Building the Kantorovich potential of four electrons on 11 sites of a square lattice

A finite lattice model has four electrons, at most one per site. The sites are A (2,0), B (3,0), C (4,0), D (0,1), E (1,1), F (2,1), G (3,1), H (4,1), J (1,2), K (2,2), L (1,3):

      A B C
  D E F G H
    J K
    L

The gate-screened pair energy 120(1/r − 1/√(r² + 9)) is rounded to w = 82, 49, 27, 22, 13, 12, 10, 8, 6, 6, 5 at squared distances r² = 1, 2, 4, 5, 8, 9, 10, 13, 16, 17, 18. The mean occupations are ρ = A 0.6, B 0.3, C 0.5, D 0.2, E 0.1, F 0.4, G 0.4, H 0.4, J 0.2, K 0.6, L 0.3. A plan is a mixture of configurations (lists of occupied sites) with these means, and V is the least mean repulsion of any plan. No quantum state with these occupations has less.

The pair energies are
   B  C  D  E  F  G  H  J  K  L
A 82 27 22 49 82 49 22 22 27 10
B    82 10 22 49 82 49 13 22  8
C        6 10 22 49 82  8 13  5
D          82 27 12  6 49 22 22
E             82 27 12 82 49 27
F                82 27 49 82 22
G                   82 22 49 13
H                      10 22  8
J                         82 82
K                            49

Given any potential u on the sites, call a configuration's repulsion minus its sum of u its net energy. If c is the lowest of the 330 net energies, averaging gives V ≥ c + Σ u_i ρ_i. Start from the Hartree potential Σ_{j≠i} w_ij ρ_j, rounded: u = A 132, B 185, C 115, D 75, E 160, F 198, G 187, H 133, J 145, K 131, L 81. The lowest is BFHJ, with c = 197 − 185 − 198 − 133 − 145 = −464, so V ≥ −464 + 562.3 = 98.3.

If every lowest configuration has at most k electrons in a set S, but ρ(S) > k, raising u on S by δ gains δ(ρ(S) − k), until a fuller configuration ties. Each step scans many sets for an S with a large gain. It lists the configurations that are lowest, then one that ties with them soonest and its present net energy. A site written twice counts double, and is raised by 2δ.
1. S = ACDK has ρ = 1.9 but gets none from BFHJ. ACGJ has 2 there, at 177 − 132 − 115 − 187 − 145 = −402, so δ = 62/2 = 31. Now u = (163, 185, 146, 106, 160, 198, 187, 133, 145, 162, 81), c = −464, V ≥ 157.2.
2. S = AFGHKL has ρ = 2.7 but gets 2 from ACGJ, BEHK, BFHJ. ACGK has 3 there, at 214 − 163 − 146 − 187 − 162 = −444, so δ = 20. Now u = (183, 185, 146, 106, 160, 218, 207, 153, 145, 182, 101), c = −504, V ≥ 171.2.
3. S = L has ρ = 0.3 but gets none from ACGJ, ACGK, BEHK, BFHJ. BFHL has 1 there, at 163 − 185 − 218 − 153 − 101 = −494, so δ = 10. Now u = (183, 185, 146, 106, 160, 218, 207, 153, 145, 182, 111), c = −504, V ≥ 174.2.
4. S = AEFJKL has ρ = 2.2 but gets 2 from ACGJ, ACGK, BEHK, BFHJ, BFHL. AEHK has 3 there, at 181 − 183 − 160 − 153 − 182 = −497, so δ = 7. Now u = (190, 185, 146, 106, 167, 225, 207, 153, 152, 189, 118), c = −518, V ≥ 175.6.
5. S = DEFGJKL has ρ = 2.2 but gets 2 from ACGJ, ACGK, AEHK, BEHK, BFHJ, BFHL. CEGK has 3 there, at 197 − 146 − 167 − 207 − 189 = −512, so δ = 6. Now u = (190, 185, 146, 112, 173, 231, 213, 153, 158, 195, 124), c = −530, V ≥ 176.8.
6. S = CDFJKL has ρ = 2.2 but gets at most 2 from ACGJ, ACGK, AEHK, BEHK, BFHJ, BFHL, CEGK. ACDK has 3 there, at 117 − 190 − 146 − 112 − 195 = −526, so δ = 4. Now u = (190, 185, 150, 116, 173, 235, 213, 153, 162, 199, 128), c = −538, V ≥ 177.6.
7. S = JKL has ρ = 1.1 but gets 1 from ACDK, ACGJ, ACGK, BFHJ, BFHL, CEGK. ACKL has 2 there, at 131 − 190 − 150 − 199 − 128 = −536, so δ = 2. Now u = (190, 185, 150, 116, 173, 235, 213, 153, 164, 201, 130), c = −540, V ≥ 177.8.
8. S = ADEFGHJKL has ρ = 3.2 but gets 3 from ACDK, ACGJ, ACGK, ACKL, BFHJ, BFHL, CEGK. ADGK has 4 there, at 181 − 190 − 116 − 213 − 201 = −539, so δ = 1. Now u = (191, 185, 150, 117, 174, 236, 214, 154, 165, 202, 131), c = −543, V ≥ 178.
9. S = AEF has ρ = 1.1 but gets 1 from ACDK, ACGJ, ACGK, ACKL, ADGK, ADHK, BFHJ, BFHL, CEGK. ACEK has 2 there, at 175 − 191 − 150 − 174 − 202 = −542, so δ = 1. Now u = (192, 185, 150, 117, 175, 237, 214, 154, 165, 202, 131), c = −544, V ≥ 178.1.
10. S = ACDEFFGHJKL has ρ = 4.1 but gets 4 from ACDK, ACEK, ACGJ, ACGK, ACKL, ADGK, ADHK, BFHJ, BFHL, CEGK. AFHL has 5 there, at 171 − 192 − 237 − 154 − 131 = −543, so δ = 1. Now u = (193, 185, 151, 118, 176, 239, 215, 155, 166, 203, 132), c = −548, V ≥ 178.2.

The lowest configurations can now be mixed into ρ, and such a plan attains the bound:
probability | configuration | repulsion | sum of u
0.2 | ACGK | 27 + 49 + 27 + 49 + 13 + 49 = 214 | 762
0.2 | BFHJ | 49 + 49 + 13 + 27 + 49 + 10 = 197 | 745
0.1 | ACDK | 27 + 22 + 27 + 6 + 13 + 22 = 117 | 665
0.1 | ACKL | 27 + 27 + 10 + 13 + 5 + 49 = 131 | 679
0.1 | ADGK | 22 + 49 + 27 + 12 + 22 + 49 = 181 | 729
0.1 | AFHL | 82 + 22 + 10 + 27 + 22 + 8 = 171 | 719
0.1 | BFHL | 49 + 49 + 8 + 27 + 22 + 8 = 163 | 711
0.1 | CEGK | 10 + 49 + 13 + 27 + 49 + 49 = 197 | 745
Hence V = 0.2·214 + 0.2·197 + 0.1·117 + 0.1·131 + 0.1·181 + 0.1·171 + 0.1·163 + 0.1·197 = 178.2, which is 102.78 below the mean field, Σ_{i<j} w_ij ρ_i ρ_j = 280.98. Relative to that 102.78, the gap was 78% initially, 6.8% after step 2, 1.4% after step 5, 0.19% after step 8 and 0.097% after step 9.

A state with this density exceeds V by its mean net energy above c. The next configurations are ACFL (1 above), AEHK (2 above), AGKL (2 above), AHKL (3 above), CFGL (4 above) and BEHK (5 above), which ties with one other. So any state with this density, quantum or classical, whose repulsion is at most 178.3 has at least 90% of its probability on the eleven lowest ones.